A one-dimensional cluster A₃BC with contact forces

The real line holds three bosons A of mass 2, one particle B of mass 2 and one particle C of mass 1. H = Σpᵢ²/2mᵢ + Σgᵢⱼδ(xᵢ − xⱼ) over ten pairs (ħ = 1), where g(AA) = −1, g(AB) = −3, g(AC) = −3 and g(BC) = 2. Is A₃BC stable, and where is the bottom E of its spectrum?

Decimal bounds, including those on the margin of stability, are rounded outwards (lower ones down, upper ones up). Percentages come from the printed bounds.

A pair of reduced mass μ has the cusp exp(−κ|x|), with κ = −μg: κ(AA) = 1 × 1 = 1, κ(AB) = 3 × 1 = 3, κ(AC) = 3 × 2/3 = 2 and κ(BC) = −2 × 2/3 = −4/3. So A₂ is bound at −½ × 1 × 1 = −1/2, AB is bound at −½ × 3 × 3 = −9/2 and AC is bound at −½ × 2 × 3 = −3.

Hall–Post: the internal kinetic energy is the sum of the pairs' relative ones with weights (mᵢ + mⱼ)/9, and each weight divides that pair's energy. Dropping the BC repulsion leaves E ≥ −3 × (1/2)/(4/9) − 3 × (9/2)/(4/9) − 3 × 3/(1/3) = −243/4 = −60.7500.

Barta: E is at least the least Hψ/ψ of any positive ψ. The product ψ of the ten cusps cancels every δ, and decays in each gap at the rate a = Σκ of the pairs spanning it. With vᵢ = −∂ᵢ ln ψ/mᵢ, the ten orderings up to reflection have
ordering | a | v | Hψ/ψ = −Σ½mv² | probability, rounded to sum to 1
AAABC | 7, 12, 15, 14/3 | −7/2, −5/2, −3/2, 31/6, 14/3 | −175/3 | 0.0637
AAACB | 7, 12, 15, 23/3 | −7/2, −5/2, −3/2, 22/3, 23/6 | −187/3 | 0.0387
AABAC | 7, 12, 23/3, 14/3 | −7/2, −5/2, 13/6, 3/2, 14/3 | −109/3 | 0.1245
AABCA | 7, 12, 23/3, 7 | −7/2, −5/2, 13/6, 2/3, 7/2 | −107/3 | 0.0830
AACAB | 7, 12, 26/3, 23/3 | −7/2, −5/2, 10/3, 1/2, 23/6 | −39 | 0.0671
AACBA | 7, 12, 26/3, 7 | −7/2, −5/2, 10/3, 5/6, 7/2 | −37 | 0.0734
ABAAC | 7, 26/3, 23/3, 14/3 | −7/2, −5/6, 1/2, 3/2, 14/3 | −79/3 | 0.1724
ABACA | 7, 26/3, 23/3, 7 | −7/2, −5/6, 1/2, 2/3, 7/2 | −77/3 | 0.1149
ACAAB | 7, 23/3, 26/3, 23/3 | −7/2, −2/3, −1/2, 1/2, 23/6 | −83/3 | 0.1049
BAAAC | 23/3, 26/3, 23/3, 14/3 | −23/6, −1/2, 1/2, 3/2, 14/3 | −85/3 | 0.1574
The least value, in AAACB, proves E ≥ −187/3 ≥ −62.3334. The probabilities go as 1/Πa, and averaging with their unrounded values gives E ≤ −33.7943.

The v need not be a gradient. Squaring ∂ᵢ + mᵢvᵢ proves E ≥ −max Σ½mv² whenever the separation speeds of two neighbours, before and after their exchange, add up to at least −2g: 2 for AA, 6 for AB, 6 for AC and −4 for BC. The optimum rounds to this, with v reversed and negated in mirror images.
ordering | v | Σ½mv²
AAABC | −2.91, −1.91, −0.91, 4.06, 3.32 | 34.9391
AAACB | −2.81, −1.81, −0.81, 5.79, 2.53 | 34.99125
AABAC | −3.4, −2.4, 1.2, 2.23, 4.75 | 35.01415
AABCA | −3.39, −2.39, 1.89, 0.28, 3.76 | 34.9531
AACAB | −3.42, −2.42, 1.76, 1.16, 3.82 | 35.0396
AACBA | −3.33, −2.33, 2.84, 0.45, 3.79 | 35.1172
ABAAC | −3.86, −1.52, 0.88, 1.88, 5.21 | 35.09085
ABACA | −4.02, −1.2, 0.52, 1.35, 4.02 | 34.94245
ACAAB | −3.95, −1.91, −0.09, 0.91, 4.09 | 34.99085
BAAAC | −4.18, −0.52, 0.48, 1.48, 5.44 | 34.9604
In ABAAC, for instance, AB has 2.34 + 3.66 = 6 with BAAAC, BA has 2.4 + 3.6 = 6 with AABAC, AA has 2 × 1 = 2 and AC has 3.33 + 2.67 = 6 with ABACA. Hence E ≥ −35.1172.

For an upper bound, let the rate in a gap depend freely on the two groups that it separates: a = 7.2 for A–A₂BC, 7.8 for B–A₃C, 4.9 for C–A₃B, 11.7 for A₂–ABC, 9.4 for AB–A₂C, 8.5 for AC–A₂B and 13.5 for BC–A₃.
ordering | probability | v | Σ½mv² | contacts Σga
AAABC | 0.0796 | −3.6, −2.25, −0.9, 4.3, 4.9 | 49.33 | −7.2 − 11.7 − 40.5 + 9.8 = −49.6
AAACB | 0.0500 | −3.6, −2.25, −0.9, 5.7, 3.9 | 50.29 | −7.2 − 11.7 − 40.5 + 15.6 = −43.8
AABAC | 0.1264 | −3.6, −2.25, 1.6, 1.8, 4.9 | 35.83 | −7.2 − 35.1 − 25.5 − 14.7 = −82.5
AABCA | 0.0860 | −3.6, −2.25, 1.6, 1.3, 3.6 | 34.39 | −7.2 − 35.1 + 17 − 21.6 = −46.9
AACAB | 0.0718 | −3.6, −2.25, 2.3, 0.8, 3.9 | 36.52 | −7.2 − 35.1 − 28.2 − 23.4 = −93.9
AACBA | 0.0778 | −3.6, −2.25, 2.3, 1.1, 3.6 | 34.84 | −7.2 − 35.1 + 18.8 − 21.6 = −45.1
ABAAC | 0.1573 | −3.6, −1.1, 0.45, 1.8, 4.9 | 29.62 | −21.6 − 28.2 − 8.5 − 14.7 = −73
ABACA | 0.1071 | −3.6, −1.1, 0.45, 1.3, 3.6 | 28.18 | −21.6 − 28.2 − 25.5 − 21.6 = −96.9
ACAAB | 0.0988 | −3.6, −1.3, −0.45, 0.8, 3.9 | 29.86 | −21.6 − 25.5 − 9.4 − 23.4 = −79.9
BAAAC | 0.1452 | −3.9, −0.8, 0.45, 1.8, 4.9 | 31.30 | −23.4 − 9.4 − 8.5 − 14.7 = −56
The unrounded entries give E ≤ −34.3066, and sums of 3, 8 and 24 such functions, with identical particles told apart and then symmetrized, give −34.4147, −34.5534 and −34.5958 (3.8 s).

Against E ≤ −34.5958, relative gaps are 76% for Hall–Post, 80% for Barta and 1.2% for the unrounded v, whose bound is −35.0045 (30 ms). Dropping the BC repulsion lowers that to −39.806. Uncertified, the optimum's multipliers (and the trial state) give probability 0.143 (0.153) to ABAAC, 0.132 (0.134) to AABAC and 0.131 (0.134) to BAAAC, the trial state's three likeliest orderings, while ⟨δ⟩ is 3.23 (3.29) for AA, 4.08 (4.05) for AB, 3.06 (3.03) for AC and 2.00 (2.15) for BC.

The same bound on the fragments gives thresholds of at least −21.8368 for C + A₃B, at least −17.8455 for A + A₂BC, at least −16.6094 for B + A₃C, at least −14.6392 for AC + A₂B, at least −12.9162 for AB + A₂C, at least −6.8401 for A₂ + ABC and −2 for BC + A₃. So A₃BC is stable, by at least 12.7590, or about 37% of |E|.